The least kinetic energy at given moments

(a) A state of a particle on the line has ⟨y⟩ = 87/19, ⟨y²⟩ = 492/19, ⟨y³⟩ = 3300/19 and ⟨y⁴⟩ = 25560/19, where y = e^(−x). Bound the least possible value T of ‖∇ψ‖² for such a state, with ‖ψ‖ = 1.
(b) As in (a), with ⟨y⟩ = 15/7, ⟨y²⟩ = 81/14, ⟨y³⟩ = 75/4 and ⟨y⁴⟩ = 495/7.

Bounds are rounded outwards (lower ones down, upper ones up). Gaps and percentages come from the rounded numbers as printed.

(a) Every real W(x) gives T ≥ ⟨W′ − W²⟩. For W = ΣaᵢWᵢ that is a·b − a·Ma, with bᵢ = ⟨Wᵢ′⟩ and Mᵢⱼ = ⟨WᵢWⱼ⟩, and it is largest at Ma = b/2.

Take W₁ = 1:
  b₁ = 0
  M₁₁ = 1
That gains nothing.

Add W₂ = y:
  b₂ = ⟨−y⟩ = −87/19
  M₁₂ = ⟨y⟩ = 87/19
  M₂₂ = ⟨y²⟩ = 492/19
The best field is W = 2523/1186 − 551y/1186, so T ≥ (−(551/1186)·(−87/19))/2 = 2523/2372 > 1.06365.

Add W₃ = y²:
  b₃ = ⟨−2y²⟩ = −984/19
  M₁₃ = ⟨y²⟩ = 492/19
  M₂₃ = ⟨y³⟩ = 3300/19
  M₃₃ = ⟨y⁴⟩ = 25560/19
The best field is W = −136y²/27391 − 22409y/54782 + 109653/54782, so T ≥ (−(22409/54782)·(−87/19) − (136/27391)·(−984/19))/2 > 1.06509.

The given moments are those of ψ = (1 + y)φ with φ = y^(3/2) e^(−y/2), as follows from ⟨yⁿ⁺¹⟩/⟨yⁿ⟩ = n + 3 under φ². In those averages
  norm = ⟨y² + 2y + 1⟩ = 12 + 6 + 1 = 19
  kinetic = ⟨y⁴/4 − 2y³ + 5y²/2 + 6y + 9/4⟩ = 90 − 120 + 30 + 18 + 9/4 = 81/4
so T ≤ (81/4)/19 = 81/76 < 1.06579.

So 1.06509 ≤ T ≤ 1.06579, a gap of 0.066% of the upper bound. The successive lower bounds 1.06365 and 1.06509 reach 99.80% and 99.934% of it.

(b) Take W₁ = 1:
  b₁ = 0
  M₁₁ = 1
That gains nothing.

Add W₂ = y:
  b₂ = ⟨−y⟩ = −15/7
  M₁₂ = ⟨y⟩ = 15/7
  M₂₂ = ⟨y²⟩ = 81/14
The best field is W = 25/13 − 35y/39, so T ≥ (−(35/39)·(−15/7))/2 = 25/26 > 0.96153.

Add W₃ = y²:
  b₃ = ⟨−2y²⟩ = −81/7
  M₁₃ = ⟨y²⟩ = 81/14
  M₂₃ = ⟨y³⟩ = 75/4
  M₃₃ = ⟨y⁴⟩ = 495/7
The best field is W = −62y²/2507 − 1920y/2507 + 4473/2507, so T ≥ (−(1920/2507)·(−15/7) − (62/2507)·(−81/7))/2 = 16911/17549 > 0.96364.

The given moments are those of ψ = (1 + y)φ with φ = y^(3/2) e^(−y), as follows from ⟨yⁿ⁺¹⟩/⟨yⁿ⟩ = (n + 3)/2 under φ². In those averages
  norm = ⟨y² + 2y + 1⟩ = 3 + 3 + 1 = 7
  kinetic = ⟨y⁴ − 3y³ − 3y²/4 + 9y/2 + 9/4⟩ = 45/2 − 45/2 − 9/4 + 27/4 + 9/4 = 27/4
so T ≤ (27/4)/7 = 27/28 < 0.96429.

So 0.96364 ≤ T ≤ 0.96429, a gap of 0.067% of the upper bound. The successive lower bounds 0.96153 and 0.96364 reach 99.71% and 99.933% of it.